Sharing the field among bonds: the XYZ model in a field on a star with three arms

Each site has a spin ½ with Pauli matrices X, Y, Z, and a string is a product of these. Enclose the lowest eigenvalue E₀ of
  (a) H = −3X₁X₂ − Y₁Y₂ − Z₁Z₂ + 2X₁X₃ − Y₁Y₃ − Z₁Z₃ + 2X₁X₄ − Y₁Y₄ − Z₁Z₄ − Z₁ − 4Z₂ − Z₃ − Z₄
  (b) H = 4X₁X₂ − Y₁Y₂ − Z₁Z₂ + 4X₁X₃ − Y₁Y₃ − Z₁Z₃ + 4X₁X₄ − Y₁Y₄ − Z₁Z₄ − 8Z₁ − 8Z₂ − 8Z₃ − 8Z₄
  (c) H = −2X₁X₂ + 2Z₁Z₂ − 3X₁X₃ + Y₁Y₃ − 3X₁X₄ + Y₁Y₄ − 2Z₁ − 8Z₂ − 8Z₃ − 8Z₄

Bounds are rounded outwards (lower ones down, upper ones up). Percentages come from the rounded numbers as printed.

(a) Giving each term its own lowest eigenvalue, E₀ ≥ −20. On one bond, ZZ = q = ±1 is conserved, so YY = −qXX and the second Z is q times the first. That leaves two anticommuting strings, so xXX + yYY + zZZ with fields −b and −b′ has the lowest level qz − √((x − qy)² + (b + qb′)²), listed below for q = 1 and then −1. Each site's field may be divided among its bonds so as to raise the total. Split H into the left sides of
  −3X₁X₂ − Y₁Y₂ − Z₁Z₂ + (1/2)Z₁ − 4Z₂ ≥ min(−1 − √(2² + (7/2)²), 1 − √(4² + (9/2)²)) = −1 − √65/2
  2X₁X₃ − Y₁Y₃ − Z₁Z₃ − (1/2)Z₁ − Z₃ ≥ min(−1 − √(3² + (3/2)²), 1 − √(1² + (1/2)²)) = −1 − 3√5/2
  2X₁X₄ − Y₁Y₄ − Z₁Z₄ − Z₁ − Z₄ ≥ min(−1 − √(3² + 2²), 1 − √(1² + 0²)) = −1 − √13
So E₀ ≥ −3 − 3√5/2 − √13 − √65/2 ≥ −13.9908.

For an upper bound, start from the state with Z₁ = Z₂ = Z₃ = Z₄ = 1. With c = cos θ and s = sin θ, U = exp(iθG/2) has U†PU = cP + i·sPG if P anticommutes with G. Apply U in turn for
  G = X₁Y₄, c₁ = 4/5, s₁ = 3/5
  G = X₁Y₃, c₂ = 4/5, s₂ = 3/5
  G = X₁Y₂, c₃ = 24/25, s₃ = −7/25
Only products of the fixed strings have nonzero means in the starting state, so ⟨X₁X₂⟩ = −s₃ = 7/25, ⟨Y₁Y₂⟩ = c₁c₂s₃ = −112/625, ⟨Z₁Z₂⟩ = c₁c₂ = 16/25, ⟨X₁X₃⟩ = −s₂ = −3/5, ⟨Y₁Y₃⟩ = c₁s₂c₃ = 288/625, ⟨Z₁Z₃⟩ = c₁c₃ = 96/125, ⟨X₁X₄⟩ = −s₁ = −3/5, ⟨Y₁Y₄⟩ = s₁c₂c₃ = 288/625, ⟨Z₁Z₄⟩ = c₂c₃ = 96/125, ⟨Z₁⟩ = c₁c₂c₃ = 384/625, ⟨Z₂⟩ = c₃ = 24/25, ⟨Z₃⟩ = c₂ = 4/5, ⟨Z₄⟩ = c₁ = 4/5. This gives ⟨H⟩ = −3·(7/25) + 112/625 − 16/25 + 2·(−3/5) − 288/625 − 96/125 + 2·(−3/5) − 288/625 − 96/125 − 384/625 − 4·(24/25) − 4/5 − 4/5 = −12.2128.

Hence −13.9908 ≤ E₀ ≤ −12.2128, a gap of 15% of the trial energy's depth below the spectrum's mean (at 0). Numerically (uncertified) E₀ ≈ −12.2940, so the lower bound has 95% of the slack.

(b) Term by term, E₀ ≥ −50. Split H into the left sides of
  4X₁X₂ − Y₁Y₂ − Z₁Z₂ − 3Z₁ − 8Z₂ ≥ min(−1 − √(5² + 11²), 1 − √(3² + 5²)) = −1 − √146
  4X₁X₃ − Y₁Y₃ − Z₁Z₃ − (5/2)Z₁ − 8Z₃ ≥ min(−1 − √(5² + (21/2)²), 1 − √(3² + (11/2)²)) = −1 − √541/2
  4X₁X₄ − Y₁Y₄ − Z₁Z₄ − (5/2)Z₁ − 8Z₄ ≥ −1 − √541/2
So E₀ ≥ −3 − √146 − √541 ≥ −38.3425.

For an upper bound, start from the state with Z₁ = Z₂ = Z₃ = Z₄ = 1. Apply U in turn for
  G = X₁Y₃, c₁ = 24/25, s₁ = 7/25
  G = X₁Y₄, c₂ = 24/25, s₂ = 7/25
  G = X₁Y₂, c₃ = 24/25, s₃ = 7/25
Then ⟨X₁X₂⟩ = −s₃ = −7/25, ⟨Y₁Y₂⟩ = c₁c₂s₃ = 4032/15625, ⟨Z₁Z₂⟩ = c₁c₂ = 576/625, ⟨X₁X₃⟩ = −s₁ = −7/25, ⟨Y₁Y₃⟩ = s₁c₂c₃ = 4032/15625, ⟨Z₁Z₃⟩ = c₂c₃ = 576/625, ⟨X₁X₄⟩ = −s₂ = −7/25, ⟨Y₁Y₄⟩ = c₁s₂c₃ = 4032/15625, ⟨Z₁Z₄⟩ = c₁c₃ = 576/625, ⟨Z₁⟩ = c₁c₂c₃ = 13824/15625, ⟨Z₂⟩ = c₃ = 24/25, ⟨Z₃⟩ = c₁ = 24/25, ⟨Z₄⟩ = c₂ = 24/25. This gives ⟨H⟩ = 4·(−7/25) − 4032/15625 − 576/625 + 4·(−7/25) − 4032/15625 − 576/625 + 4·(−7/25) − 4032/15625 − 576/625 − 8·(13824/15625) − 8·(24/25) − 8·(24/25) − 8·(24/25) ≤ −37.0168.

Hence −38.3425 ≤ E₀ ≤ −37.0168, a gap of 3.6% of the trial energy's depth below the spectrum's mean (at 0). Numerically E₀ ≈ −37.0244, so the lower bound has over 99% of the slack.

(c) Term by term, E₀ ≥ −38. Split H into the left sides of
  −2X₁X₂ + 2Z₁Z₂ − 2Z₁ − 8Z₂ ≥ min(2 − √(2² + 10²), −2 − √(2² + 6²)) = −2 − 2√10
  −3X₁X₃ + Y₁Y₃ − 8Z₃ ≥ min(−√(4² + 8²), −√(2² + 8²)) = −4√5
  −3X₁X₄ + Y₁Y₄ − 8Z₄ ≥ −4√5
So E₀ ≥ −2 − 8√5 − 2√10 ≥ −26.2131.

For an upper bound, take these blocks side by side (unnormalized, with Z = 1 on ↑):
  4|↑↑↑⟩ + |↓↑↓⟩ + |↓↓↑⟩ on sites 1, 3 and 4, with ⟨X₁⟩ = 0, ⟨Z₁⟩ = 7/9, ⟨Z₃⟩ = ⟨Z₄⟩ = 8/9, ⟨X₁X₃⟩ = ⟨X₁X₄⟩ = 4/9, ⟨Y₁Y₃⟩ = ⟨Y₁Y₄⟩ = −4/9
  |↑⟩ on site 2, with ⟨X₂⟩ = 0, ⟨Z₂⟩ = 1
A term's mean is the product of its parts' means in the blocks. This gives ⟨H⟩ = 2·(7/9) − 3·(4/9) − 4/9 − 3·(4/9) − 4/9 − 2·(7/9) − 8 − 8·(8/9) − 8·(8/9) = −232/9 ≤ −25.7777.

Hence −26.2131 ≤ E₀ ≤ −25.7777, a gap of 1.7% of the trial energy's depth below the spectrum's mean (at 0). Numerically E₀ ≈ −26.0101, so the upper bound has 53% of the slack.